Handy–Bessis bounds for the asymmetric double well 2x⁴ − 8x³ − x²

A particle on the whole line has H = p² + V, with V = 2x⁴ − 8x³ − x² and ħ = 2m = 1. V has a local minimum of −63.2 at x ≈ 3.08; a local minimum of −0.00222 at x ≈ −0.0811; a local maximum of 0 at x = 0. Bound the lowest level, E₀.

Bounds, including derived ones, are rounded outwards (lower ones down, upper ones up). Widths come from the printed numbers.

The lowest state has no node, so μₜ = ∫xᵗψ dx are the moments of a positive measure. For a test function h, (H − E)h = R with
  R = −h″ + (2x⁴ − 8x³ − x² − E)h.
At E = E₀, ∫Rψ dx = 0. Taking h = xᵗ gives
  2μₜ₊₄ − 8μₜ₊₃ − μₜ₊₂ − Eμₜ − t(t − 1)μₜ₋₂ = 0
With μ₀ = 1, in terms of E, μ₁, μ₂ and μ₃,
  μ₄ = 0.5E + 0.5μ₂ + 4μ₃
  μ₅ = 2E + 0.5Eμ₁ + 2μ₂ + 16.5μ₃
  μ₆ = 1 + 8.25E + 2Eμ₁ + 8.25μ₂ + 0.5Eμ₂ + 68μ₃
  μ₇ = 4 + 34E + 3μ₁ + 8.25Eμ₁ + 34μ₂ + 2Eμ₂ + 280.25μ₃ + 0.5Eμ₃

Their Hankel matrix must be positive. For instance,
  μ₂μ₄ − μ₃² = 0.5Eμ₂ + 0.5μ₂² + 4μ₂μ₃ − μ₃² ≥ 0
  μ₄μ₆ − μ₅² = 0.5E + 0.125E² − E²μ₁ + 0.5μ₂ + 0.25Eμ₂ + 0.25E²μ₂ + 4μ₃ + Eμ₃ − 0.25E²μ₁² − Eμ₁μ₂ − 8.5Eμ₁μ₃ + 0.125μ₂² + 0.25Eμ₂² + μ₂μ₃ + 2Eμ₂μ₃ − 0.25μ₃² ≥ 0
Where that fails, some h has R > 0, which the integral above forbids at E₀. At E = −60,
  h = x⁴ − 12x³ + 53x² − 102.1x + 72.88
  h″ = 12x² − 72x + 106
  R = 2x⁸ − 32x⁷ + 201x⁶ − 616.2x⁵ + 969.56x⁴ − 1200.94x³ + 3095.12x² − 6054x + 4266.8
R is positive, with minimum 0.062 at x ≈ 3.12. As h > 0 too, the local energy E + R/h exceeds E, and E₀ > −60 (Barta).
At E = −60,
  h = x⁶ − 10x⁵ + 30x⁴ − 10x³ − 60x² − 14x + 132
  h″ = 30x⁴ − 200x³ + 360x² − 60x − 120
  R = 2x¹⁰ − 28x⁹ + 139x⁸ − 250x⁷ − 10x⁶ − 138x⁵ + 2206x⁴ − 1442x³ − 4092x² − 780x + 8040
R is positive, with minimum 2.9 at x ≈ 3.02. Also h > 0, so E₀ > −60.
At E = −53,
  h = x⁶ − 18.4x⁵ + 138x⁴ − 539.4x³ + 1159x² − 1300.6x + 597.84
  h″ = 30x⁴ − 368x³ + 1656x² − 3236.4x + 2318
  R = 2x¹⁰ − 44.8x⁹ + 422.2x⁸ − 2164.4x⁷ + 6548.2x⁶ − 12309x⁵ + 17725.48x⁴ − 31702.32x³ + 59173.16x² − 65695.4x + 29367.52
R is positive, with minimum 0.084 at x ≈ 2.65. Here h changes sign at x ≈ 2.43 and 3.72. Kept only where h < 0, so that hR < 0, the test function is a trial state of energy below E, so E₀ < −53.
At E = −54,
  h = x⁸ − 16x⁷ + 100x⁶ − 300x⁵ + 410x⁴ − 160x³ + 77x² − 570x + 546
  h″ = 56x⁶ − 672x⁵ + 3000x⁴ − 6000x³ + 4920x² − 960x + 154
  R = 2x¹² − 40x¹¹ + 327x¹⁰ − 1384x⁹ + 3174x⁸ − 4164x⁷ + 6368x⁶ − 17124x⁵ + 24715x⁴ − 6438x³ − 1308x² − 29820x + 29330
R is positive, with minimum 2.9 at x ≈ 2.61. Here h changes sign at x ≈ 2.23 and 3.63, so E₀ < −54.
The table has the best bounds found as more moments are used, each with an exactly checked h. Diagonalization guides the search for E. The interval's width is relative to the first excitation energy, E₁ − E₀ ≈ 11.9.

moments up to | matrix size | E₀ | width | seconds
x⁴ | 3 | ≥ −63.3 | — | 0.01
x⁶ | 4 | ≥ −63.3 | — | 0.01
x⁸ | 5 | ≥ −59.5 | — | 0.02
x¹⁰ | 6 | [−59.4, −54.1] | 0.45 | 0.02
x¹² | 7 | [−58.0, −55.2] | 0.24 | 0.03
x¹⁴ | 8 | [−57.56, −56.48] | 0.091 | 0.03
x¹⁶ | 9 | [−57.37, −56.90] | 0.039 | 0.04
x²⁰ | 11 | [−57.16, −57.064] | 0.0081 | 0.06
x²⁴ | 13 | [−57.103, −57.083] | 0.0017 | 0.08
x²⁸ | 15 | [−57.0955, −57.0914] | 3.4×10⁻⁴ | 0.1
x³² | 17 | [−57.09470, −57.09389] | 6.8×10⁻⁵ | 0.2
x⁴⁰ | 21 | [−57.094224, −57.094193] | 2.6×10⁻⁶ | 0.4

Any positive factor may multiply both the measure and the test function, which changes the recursion. With moments up to x¹⁴, and factors scaled to the diagonalized state's size:

factor | E₀ | width
exp(−0.01x²) | [−57.53, −56.4] | 0.095
exp(−0.03x²) | [−57.47, −56.3] | 0.098
exp(−0.07x²) | [−57.40, −56.3] | 0.092

None of these factors narrows the interval.

Let E* be the lowest level for V = 2x⁴ − 4x³ − x². With test functions h,
  R = −h″ + (2x⁴ − 4x³ − x² − E)h
  2μₜ₊₄ − 4μₜ₊₃ − μₜ₊₂ − Eμₜ − t(t − 1)μₜ₋₂ = 0
  μ₄ = 0.5E + 0.5μ₂ + 2μ₃
  μ₅ = E + 0.5Eμ₁ + μ₂ + 4.5μ₃
  μ₆ = 1 + 2.25E + Eμ₁ + 2.25μ₂ + 0.5Eμ₂ + 10μ₃
At E = −4.6,
  h = x⁴ − 6x³ + 11x² − 7.3x + 5.2
  h″ = 12x² − 36x + 22
  R = 2x⁸ − 16x⁷ + 45x⁶ − 52.6x⁵ + 33.2x⁴ − 41.1x³ + 33.4x² + 2.42x + 1.92
R is positive, with minimum 0.21 at x ≈ 1.67. Also h > 0, so E* > −4.6.
At E = 2,
  h = x⁶ − 5x⁵ − 10x⁴ + 60x³ + 60x² − 200x − 140
  h″ = 30x⁴ − 100x³ − 120x² + 360x + 120
  R = 2x¹⁰ − 14x⁹ − x⁸ + 165x⁷ − 112x⁶ − 690x⁵ + 450x⁴ + 740x³ + 140x² + 40x + 160
R is positive, with minimum 63 at x ≈ 2.29. Here h changes sign at x ≈ −0.662 and 2.33, so E* < 2.
Moments up to x⁴⁰ put E* in [−2.7617357, −2.7617287], and E* − E₀ in [54.3324573, 54.3324953].